The low levels of an electron and 7 charges in a centred octahedron

Nucleus 1 (charge 6) is at the origin; nuclei 2–7 (charge 0.25) are 3 from the origin along ±x, ±y and ±z. They are held fixed. An electron in ℝ³, at distances r₁, …, r₇ from them, has H = −½Δ − 6/r₁ − 0.25/r₂ − … − 0.25/r₇ in atomic units. Which levels lie below −2, and in what order?

Bounds are rounded outwards (lower ones down, upper ones up). Gaps come from the printed bounds.

The point group Oh makes the sites within {2–7} equivalent. Its 10 symmetry sectors are named here by a function that belongs to each, about the centroid, (s) being the invariant one; (x²−y²) is 2-fold, and (x,y,z) and (xy) are 3-fold. The second level of (s) is called 2(s). One s orbital on each of the 7 sites spans 2×(s), (x,y,z) and (x²−y²).

Charge 6 alone has shells at −18, −9/2 and −2, and the others add −0.500 at its site. First-order perturbation theory within each shell is uncertified, and its states, described in brackets, needn't resemble the true ones. Matched to each sector's levels by rank, it puts 1(s) (1s) near −18.50, 1(x,y,z) (2p) near −5.000, 2(s) (2s) near −5.000, 1(x²−y²) (3d) near −2.513, 2(x,y,z) (3p) near −2.493, 3(s) (3s) near −2.490 and 1(xy) (3d) near −2.487.

By Birman–Schwinger, the levels below −(2)²/2 are as many as the eigenvalues above 2 of Σ ZᵢPᵢₙ/n, where Zᵢ is site i's charge and Pᵢₙ projects on its shell n of Sturmians (hydrogen orbitals with exponent 2) in the inner product of −½Δ + 2. Past shell N, replacing 1/n by 0 can only lower that count, and by 1/(N+1) only raise it. The larger count is finite once 7.5/(N+1) < 2, from N = 3 on. Interval arithmetic gives these numbers of levels in each sector, and of states in all:
N | (s) | (x,y,z) | (xy) | (x²−y²) | others | states | time
2 | ≥2 | ≥1 | ≥0 | ≥0 | ≥0 | ≥5 | 30 ms
3 | 3–4 | 2–3 | 1 | 1–2 | 0 | 14–20 | 80 ms
4 | 3 | 2 | 1 | 1 | 0 | 14 | 0.1 s
So exactly 14 states, not counting spin, lie below −2.

Moving the exponent from 2 until a count changes encloses each level E.
level | N=4 (0.2 s) | N=8 (0.3 s) | N=16 (4.3 s) | functions | last gap/(−E)
1(s) | [−19.9, −17.9] | [−19.1, −18.0] | [−18.63, −18.32] | 322 | 2%
2(s) | [−5.46, −4.59] | [−5.17, −4.91] | [−5.06, −4.94] | 322 | 2%
3(s) | [−2.75, −2.22] | [−2.58, −2.45] | [−2.525, −2.470] | 322 | 2%
1(x,y,z) | [−5.45, −4.53] | [−5.09, −4.81] | [−5.011, −4.973] | 752 | 0.8%
2(x,y,z) | [−2.74, −2.23] | [−2.56, −2.40] | [−2.507, −2.475] | 752 | 1%
1(xy) | [−2.69, −2.16] | [−2.506, −2.422] | [−2.4887, −2.4838] | 656 | 0.2%
1(x²−y²) | [−2.70, −2.16] | [−2.532, −2.454] | [−2.5154, −2.5108] | 522 | 0.2%
Of 17 pairs of levels in different sectors, these columns order 10, 10 and 12. N = 16 proves 1(s) < (2(s), 1(x,y,z), overlapping) < (3(s), 1(x²−y²), 2(x,y,z), 1(xy), not fully ordered).

The counts are also what Lehmann's method needs. If (H−λ)(H+2) is negative on the span of m independent trial functions of a sector, the top m of its counted levels lie above λ. With Ritz's upper bounds, even-tempered s, p, d and f Gaussians of that symmetry give
1(s) in [−18.50059, −18.49997], 2(s) in [−5.00061, −4.99997] and 3(s) in [−2.4950, −2.4931] (96 functions, 24 s);
1(x,y,z) in [−5.00032, −4.99995] and 2(x,y,z) in [−2.4972, −2.4956] (113 functions, 102 s);
1(xy) in [−2.4894, −2.4875] (54 functions, 55 s);
1(x²−y²) in [−2.5155, −2.5143] (84 functions, 96 s).
Taking the better of each pair of bounds, 1(s) < (2(s), 1(x,y,z), overlapping) < 1(x²−y²) < 2(x,y,z) < 3(s) < 1(xy).

Among the pairs of levels in different sectors that the first-order estimate orders, these bounds confirm 16 and reverse none.

With all lengths times 0.5, N = 16 gives 1(s) in [−19.05, −18.93], 2(s) in [−5.511, −5.457], 1(x,y,z) in [−5.4960, −5.4891], 1(x²−y²) in [−2.93356, −2.93291], 2(x,y,z) in [−2.7655, −2.7565], 3(s) in [−2.734, −2.692] and 1(xy) in [−2.82135, −2.82078]. So on the way 2(x,y,z) crosses 1(xy) and 3(s) crosses 1(xy).